Four particles on a line with contact forces, of masses 1, 1, 1 and 1

In the 1D continuum (ħ = 1), four particles with masses 1, 1, 1 and 1 have
H = p₁²/2 + p₂²/2 + p₃²/2 + p₄²/2 − δ(x₁₂) − 6δ(x₁₃) + δ(x₁₄) − δ(x₂₃) − 3δ(x₂₄) − δ(x₃₄).
E is the bottom of the spectrum at zero total momentum, with no exchange symmetry imposed. Here xᵢⱼ = xᵢ − xⱼ.

Final and intermediate bounds are rounded outwards (lower ones down, upper ones up). Percentage gaps come from the printed bounds.

1. Pairs. If the momentum k is conjugate to a separation x, the lowest level of ak² − gδ(x) is −g²/(4a). A sum of such terms is at least the sum of their minima, and repulsions can be dropped. If each particle splits its kinetic energy equally among its attractive pairs, they get a = 5/12, 5/12, 1/3, 5/12, 5/12, and E ≥ −(2/(5/12) + 36/(5/12) + 1/(1/3) + 9/(5/12))/4 = −28.95.

2. Local energy. The kinks of ψ = exp(−(1/2)(|x₁₂| + 6|x₁₃| − |x₁₄| + |x₂₃| + 3|x₂₄| + |x₃₄|)) cancel every δ. With the particles in a given order, ψ decays along each gap at a rate that sums the coefficients across it. Let Q = Σ (change of rate at a particle)²/(its mass). With rates in units of 1/2, Hψ/ψ = −(1/8)Q. Up to symmetry the orders are
1234: rates 6, 9, 3; Q = 6² + 3² + 6² + 3² = 90
1243: rates 6, 9, 8; Q = 6² + 3² + 1² + 8² = 110
1324: rates 6, 2, 3; Q = 6² + 4² + 1² + 3² = 62
1342: rates 6, 2, 5; Q = 6² + 4² + 3² + 5² = 86
1423: rates 6, 11, 8; Q = 6² + 5² + 3² + 8² = 134
1432: rates 6, 11, 5; Q = 6² + 5² + 6² + 5² = 122
2134: rates 5, 9, 3; Q = 5² + 4² + 6² + 3² = 86
2143: rates 5, 9, 8; Q = 5² + 4² + 1² + 8² = 106
2314: rates 5, 11, 3; Q = 5² + 6² + 8² + 3² = 134
2413: rates 5, 2, 8; Q = 5² + 3² + 6² + 8² = 134
3124: rates 8, 2, 3; Q = 8² + 6² + 1² + 3² = 110
3214: rates 8, 11, 3; Q = 8² + 3² + 8² + 3² = 146
By Barta's inequality the worst order, 3214, gives E ≥ −(1/8)·146 = −18.25.

3. The same ψ as a trial state. An order's weight is its relative multiplicity (1 unless marked) over the product of its rates:
Σ weights = 1/162 + 1/432 + 1/36 + 1/60 + 1/528 + 1/330 + 1/135 + 1/360 + 1/165 + 1/80 + 1/48 + 1/264 = 991/8910 ≤ 0.11123,
Σ weights·Q = 90/162 + 110/432 + 62/36 + 86/60 + 134/528 + 122/330 + 86/135 + 106/360 + 134/165 + 134/80 + 110/48 + 146/264 = 5372/495 ≥ 10.852,
so E ≤ −(1/8)·10.852/0.11123 ≤ −12.19.

Result: −18.25 ≤ E ≤ −12.19. Relative to the trial state's total binding, 12.19, the gaps are 137% (equal shares) and 49.7% (local energy). Orders equivalent to 3214 hold 3.4% of ψ², and those equivalent to 1324, with the largest weight, hold 25.0%.

The same argument bounds each pair of fragments. Their largest Q (0 for one without attraction) add up to one of these values, each shown for one split:
234 and 1: 4² + 4² = 32
134 and 2: 7² + 7² = 98
34 and 12: 1² + 1² + 1² + 1² = 4
24 and 13: 3² + 3² + 6² + 6² = 90
23 and 14: 1² + 1² = 2
So the break-up threshold is at least −(1/8)·98 = −12.25, which is too low for −12.19 to prove binding.

Second case. Four particles with masses 1, 1, 1 and 1 have
H = p₁²/2 + p₂²/2 + p₃²/2 + p₄²/2 − 2δ(x₁₂) − 4δ(x₁₃) − 2δ(x₁₄) − 4δ(x₂₃) − 6δ(x₂₄) − δ(x₃₄).

1. Pairs. If each particle splits its kinetic energy equally among its pairs, they get a = 1/3, 1/3, 1/3, 1/3, 1/3, 1/3, and E ≥ −(2·4/(1/3) + 2·16/(1/3) + 36/(1/3) + 1/(1/3))/4 = −57.75.

2. Local energy. The kinks of ψ = exp(−(1/2)(2|x₁₂| + 4|x₁₃| + 2|x₁₄| + 4|x₂₃| + 6|x₂₄| + |x₃₄|)) cancel every δ. With rates in units of 1/2, Hψ/ψ = −(1/8)Q. Up to symmetry the orders are
1234: rates 8, 16, 9; Q = 8² + 8² + 7² + 9² = 258
1243: rates 8, 16, 9; Q = 8² + 8² + 7² + 9² = 258
1324: rates 8, 9, 9; Q = 8² + 1² + 9² = 146
1342: rates 8, 9, 12; Q = 8² + 1² + 3² + 12² = 218
1423: rates 8, 13, 9; Q = 8² + 5² + 4² + 9² = 186
1432: rates 8, 13, 12; Q = 8² + 5² + 1² + 12² = 234
2134: rates 12, 16, 9; Q = 12² + 4² + 7² + 9² = 290
2143: rates 12, 16, 9; Q = 12² + 4² + 7² + 9² = 290
2314: rates 12, 13, 9; Q = 12² + 1² + 4² + 9² = 242
2413: rates 12, 9, 9; Q = 12² + 3² + 9² = 234
3124: rates 9, 9, 9; Q = 9² + 9² = 162
3214: rates 9, 13, 9; Q = 9² + 4² + 4² + 9² = 194
By Barta's inequality a worst order, 2134, gives E ≥ −(1/8)·290 = −36.25.

3. The same ψ as a trial state.
Σ weights = 1/1152 + 1/1152 + 1/648 + 1/864 + 1/936 + 1/1248 + 1/1728 + 1/1728 + 1/1404 + 1/972 + 1/729 + 1/1053 ≤ 0.011527,
Σ weights·Q = 258/1152 + 258/1152 + 146/648 + 218/864 + 186/936 + 234/1248 + 290/1728 + 290/1728 + 242/1404 + 234/972 + 162/729 + 194/1053 ≥ 2.4669,
so E ≤ −(1/8)·2.4669/0.011527 ≤ −26.75.

Result: −36.25 ≤ E ≤ −26.75. Relative to the trial state's total binding, 26.75, the gaps are 116% (equal shares) and 35.5% (local energy). Orders equivalent to 2134 hold 5.0% of ψ², and those equivalent to 1324, with the largest weight, hold 13.4%.

The same argument bounds each pair of fragments. Their largest Q add up to one of these values, each shown for one split:
234 and 1: 10² + 3² + 7² = 158
134 and 2: 6² + 1² + 5² = 62
124 and 3: 8² + 8² = 128
123 and 4: 6² + 2² + 8² = 104
34 and 12: 1² + 1² + 2² + 2² = 10
23 and 14: 4² + 4² + 2² + 2² = 40
So the break-up threshold is at least −(1/8)·158 = −19.75, and the cluster is bound by at least 7.

Third case. Four particles with masses 1, 1, 1 and 1 have
H = p₁²/2 + p₂²/2 + p₃²/2 + p₄²/2 − 2δ(x₁₃) − δ(x₁₄) − 4δ(x₂₃) − δ(x₂₄) − 3δ(x₃₄).

1. Pairs. If each particle splits its kinetic energy equally among its attractive pairs, they get a = 5/12, 5/12, 5/12, 5/12, 1/3, and E ≥ −(4/(5/12) + 2/(5/12) + 16/(5/12) + 9/(1/3))/4 = −19.95.

2. Local energy. The kinks of ψ = exp(−(1/2)(2|x₁₃| + |x₁₄| + 4|x₂₃| + |x₂₄| + 3|x₃₄|)) cancel every δ. With rates in units of 1/2, Hψ/ψ = −(1/8)Q. Up to symmetry the orders are
1234: rates 3, 8, 5; Q = 3² + 5² + 3² + 5² = 68
1243: rates 3, 8, 9; Q = 3² + 5² + 1² + 9² = 116
1324: rates 3, 8, 5; Q = 3² + 5² + 3² + 5² = 68
1342: rates 3, 8, 5; Q = 3² + 5² + 3² + 5² = 68
1423: rates 3, 6, 9; Q = 3² + 3² + 3² + 9² = 108
1432: rates 3, 6, 5; Q = 3² + 3² + 1² + 5² = 44
2134: rates 5, 8, 5; Q = 5² + 3² + 3² + 5² = 68
2143: rates 5, 8, 9; Q = 5² + 3² + 1² + 9² = 116
2314: rates 5, 6, 5; Q = 5² + 1² + 1² + 5² = 52
2413: rates 5, 8, 9; Q = 5² + 3² + 1² + 9² = 116
3124: rates 9, 8, 5; Q = 9² + 1² + 3² + 5² = 116
3214: rates 9, 6, 5; Q = 9² + 3² + 1² + 5² = 116
By Barta's inequality a worst order, 1243, gives E ≥ −(1/8)·116 = −14.5.

3. The same ψ as a trial state.
Σ weights = 1/120 + 1/216 + 1/120 + 1/120 + 1/162 + 1/90 + 1/200 + 1/360 + 1/150 + 1/360 + 1/360 + 1/270 = 143/2025 ≤ 0.070618,
Σ weights·Q = 68/120 + 116/216 + 68/120 + 68/120 + 108/162 + 44/90 + 68/200 + 116/360 + 52/150 + 116/360 + 116/360 + 116/270 = 1232/225 ≥ 5.4755,
so E ≤ −(1/8)·5.4755/0.070618 ≤ −9.69.

Result: −14.5 ≤ E ≤ −9.69. Relative to the trial state's total binding, 9.69, the gaps are 106% (equal shares) and 49.6% (local energy). Orders equivalent to 1243 hold 6.6% of ψ², and those equivalent to 1432, with the largest weight, hold 15.7%.

The same argument bounds each pair of fragments. Their largest Q add up to one of these values, each shown for one split:
234 and 1: 5² + 2² + 7² = 78
134 and 2: 5² + 1² + 4² = 42
124 and 3: 1² + 1² + 2² = 6
123 and 4: 2² + 4² + 6² = 56
34 and 12: 3² + 3² = 18
24 and 13: 1² + 1² + 2² + 2² = 10
23 and 14: 4² + 4² + 1² + 1² = 34
So the break-up threshold is at least −(1/8)·78 = −9.75, which is too low for −9.69 to prove binding.